Classical Heisenberg spins on the honeycomb lattice, with J₁, J₂ and J₄

The infinite honeycomb lattice consists of the integer points (x, y) with x − y not divisible by 3, with metric R² = x² + xy + y². Each site has a classical unit vector S in three dimensions, and H = Σ J Sᵢ·Sⱼ, counting each pair once, with couplings labelled by symmetry class.

class | R² | example | pairs per site
1 | 1 | (1,0) to (0,1) | 3/2
2 | 3 | (2,0) to (0,1) | 3
4 | 7 | (−2,0) to (0,1) | 3

Bound the ground-state energy per site, E₀, for (J₁, J₂, J₄) = (−6, 2, 1), (1, 1, 1), (4, 2, 1) and (3, 1, −1).

Decimal bounds are rounded outwards (lower ones down, upper ones up). The field that saturates the spins is rounded up, and gaps come from the printed bounds.

The Luttinger–Tisza method relaxes |S| = 1 on every site to ⟨|S|²⟩ = 1 on average. The energy is then a quadratic form in Fourier modes, so E₀ ≥ min λ(k), where λ is the lowest eigenvalue of Λ = ½ Σ J e^(ik·r), summed over the separations r from one sublattice to another. Here k·r = ux + vy, and the sublattices are those of (0,1) and (1,0). The nonzero upper entries are
Λ₁₁ = Λ₂₂ = J₂(cos(2u−v) + cos(u+v) + cos(u−2v))
Λ₁₂ = (1/2)J₁(e^(i(u−v)) + e^(iv) + e^(−iu)) + (1/2)J₄(e^(i(3u−2v)) + e^(i(2u−3v)) + e^(i(u+2v)) + e^(i(−u+3v)) + e^(i(−2u−v)) + e^(i(−3u+v)))

Symmetric points of the zone, with some exact eigenvalues, are:
k₁ = (0°, 0°): (6J₂ − 3J₁ − 6J₄)/2, (3J₁ + 6J₂ + 6J₄)/2
k₂ = (120°, 0°): −3J₂/2 (×2)
k₃ = (120°, 60°): (−J₁ − 2J₂ − 2J₄)/2, (J₁ − 2J₂ + 2J₄)/2

For (−6, 2, 1), in terms of each class's mean C = ⟨Sᵢ·Sⱼ⟩, the energy per site is E = −9C₁ + 6C₂ + 3C₄ ≥ −18. A squared sum of the spins a, b, c, … of a cluster is never negative, and averaging it over the cluster's symmetry images constrains these means. Brackets give the classes of its pairs. Elaborate squares can do better than simple ones, but are listed only where they match the best bound from λ.
On the centred triangle a (1,−1), b (1,0), c (2,0), d (0,1) [ab, bc, bd in class 1; ac, ad, cd in 2], L₁ = ⟨|a − 2b + c + d|²⟩ = 7 − 12C₁ + 6C₂ ≥ 0.
On the sites of L₁, ⟨|a − b + c + d|²⟩ = 4 − 6C₁ + 6C₂, so L₂ = 2 − 3C₁ + 3C₂ ≥ 0.
On the 4-site cluster a (0,−1), b (1,0), c (2,0), d (−1,1) [bc in 1; ab, ad, bd in 2; ac, cd in 4], L₃ = ⟨|a − b + 2c + d|²⟩ = 7 − 4C₁ − 2C₂ + 8C₄ ≥ 0. So E + 15/2 = (1/8)L₁ + 2L₂ + (3/8)L₃ ≥ 0.
In floating point, λ = 0, −3, −4 at the symmetric points. The least found is −6.5642, at k = (74.7°, 0°). A grid of N steps along each reciprocal period misses at most B(2π/N)²/8, where B sums bounds on Λ's second derivatives in those phases. With B = 64/3, the grids N = 8, 64, 8192 (refined only where needed, in interval arithmetic) have the least λ = −6.4031, −6.5585, −6.5642, and so prove E₀ ≥ −8.1, −6.585, −6.5643.
Coplanar spins at azimuth k·r + φ on the site at r (one φ for each sublattice), with k = (74.7°, 0°), φ = (0°, 0°), all at polar angle 90° (as whenever none is given), have C = (0.50925, −0.11100, −0.43833) and E ≤ −6.5642. So −6.5643 ≤ E₀ ≤ −6.5642. Relative to the size of the upper bound, the gaps were 174% (bonds), 14% (squares) and 0.0015% (Luttinger–Tisza, all from the grid and rounding). The lower bound used only ⟨|S|²⟩ = 1, so it holds for every mode. The uniform mode has eigenvalue 0, so at magnetization M, E ≥ −6.5643 + 6.5643M², and a field h ≥ 13.13, which adds −hM, saturates the spins.

For (1, 1, 1), E = (3/2)C₁ + 3C₂ + 3C₄ ≥ −15/2.
On the sites of L₃, ⟨|a + b + c + d|²⟩ = 4 + 2C₁ + 6C₂ + 4C₄, so L₄ = 2 + C₁ + 3C₂ + 2C₄ ≥ 0.
On the sites of L₃, L₅ = ⟨|a + b + 2c + d|²⟩ = 7 + 4C₁ + 6C₂ + 8C₄ ≥ 0. So E + 11/4 = (1/2)L₄ + (1/4)L₅ ≥ 0.
Here λ = −3/2, −3/2, −5/2 at the symmetric points. The least found is −5/2, at k₃. With B = 14, the grids N = 8, 64, 8192 each have the least λ = −5/2, and so prove E₀ ≥ −3.6, −2.517, −2.5001.
Collinear spins with k = (−60°, 60°), φ = (0°, 120°) have C = (−1/3, −1/3, −1/3) and E = −5/2. So −2.5001 ≤ E₀ ≤ −5/2. The gaps were 200% (bonds), 10% (squares) and 0.0040% (Luttinger–Tisza, all from the grid and rounding).

For (4, 2, 1), E = 6C₁ + 6C₂ + 3C₄ ≥ −15.
On the parallelogram a (1,0), b (2,0), c (−1,1), d (0,1) [ab, ad, cd in 1; ac, bd in 2; bc in 4], ⟨|a + b + c + d|²⟩ = 4 + 6C₁ + 4C₂ + 2C₄, so L₆ = 2 + 3C₁ + 2C₂ + C₄ ≥ 0.
On the sites of L₁, ⟨|a + b + c + d|²⟩ = 4 + 6C₁ + 6C₂, so L₇ = 2 + 3C₁ + 3C₂ ≥ 0. So E + 5 = (3/4)L₄ + (3/2)L₆ + (1/4)L₇ ≥ 0.
Here λ = −3, −3, −5 at the symmetric points. The least found is −5, at k₃.
Collinear spins with k = (120°, 60°), φ = (0°, 120°) have C = (−1/3, −1/3, −1/3) and E = −5. So E₀ = −5. The gaps were 200% (bonds) and 0 (squares).

For (3, 1, −1), E = (9/2)C₁ + 3C₂ − 3C₄ ≥ −21/2.
On the sites of L₃, L₈ = ⟨|b + 2c − a − d|²⟩ = 7 + 4C₁ − 2C₂ − 8C₄ ≥ 0.
On (1,0), (3,1), (0,2) [ac in 2; ab, bc in 4], L₉ = ⟨|a − b + c|²⟩ = 3 + 2C₂ − 4C₄ ≥ 0. So E + 19/4 = (11/10)L₇ + (3/10)L₈ + (3/20)L₉ ≥ 0.
Here λ = 3/2, −3/2, −3/2 at the symmetric points. The least found is −3.9397, at k = (74.5°, 0°). With B = 46/3, the grids N = 8, 64, 8192 have the least λ = −3.8406, −3.9359, −3.9397, and so prove E₀ ≥ −5.1, −3.955, −3.9398.
Coplanar spins with k = (74.5°, 0°), φ = (0°, 180°) have C = (−0.5115, −0.1076, 0.4384) and E ≤ −3.9397. So −3.9398 ≤ E₀ ≤ −3.9397. The gaps were 167% (bonds), 21% (squares) and 0.0025% (Luttinger–Tisza, all from the grid and rounding).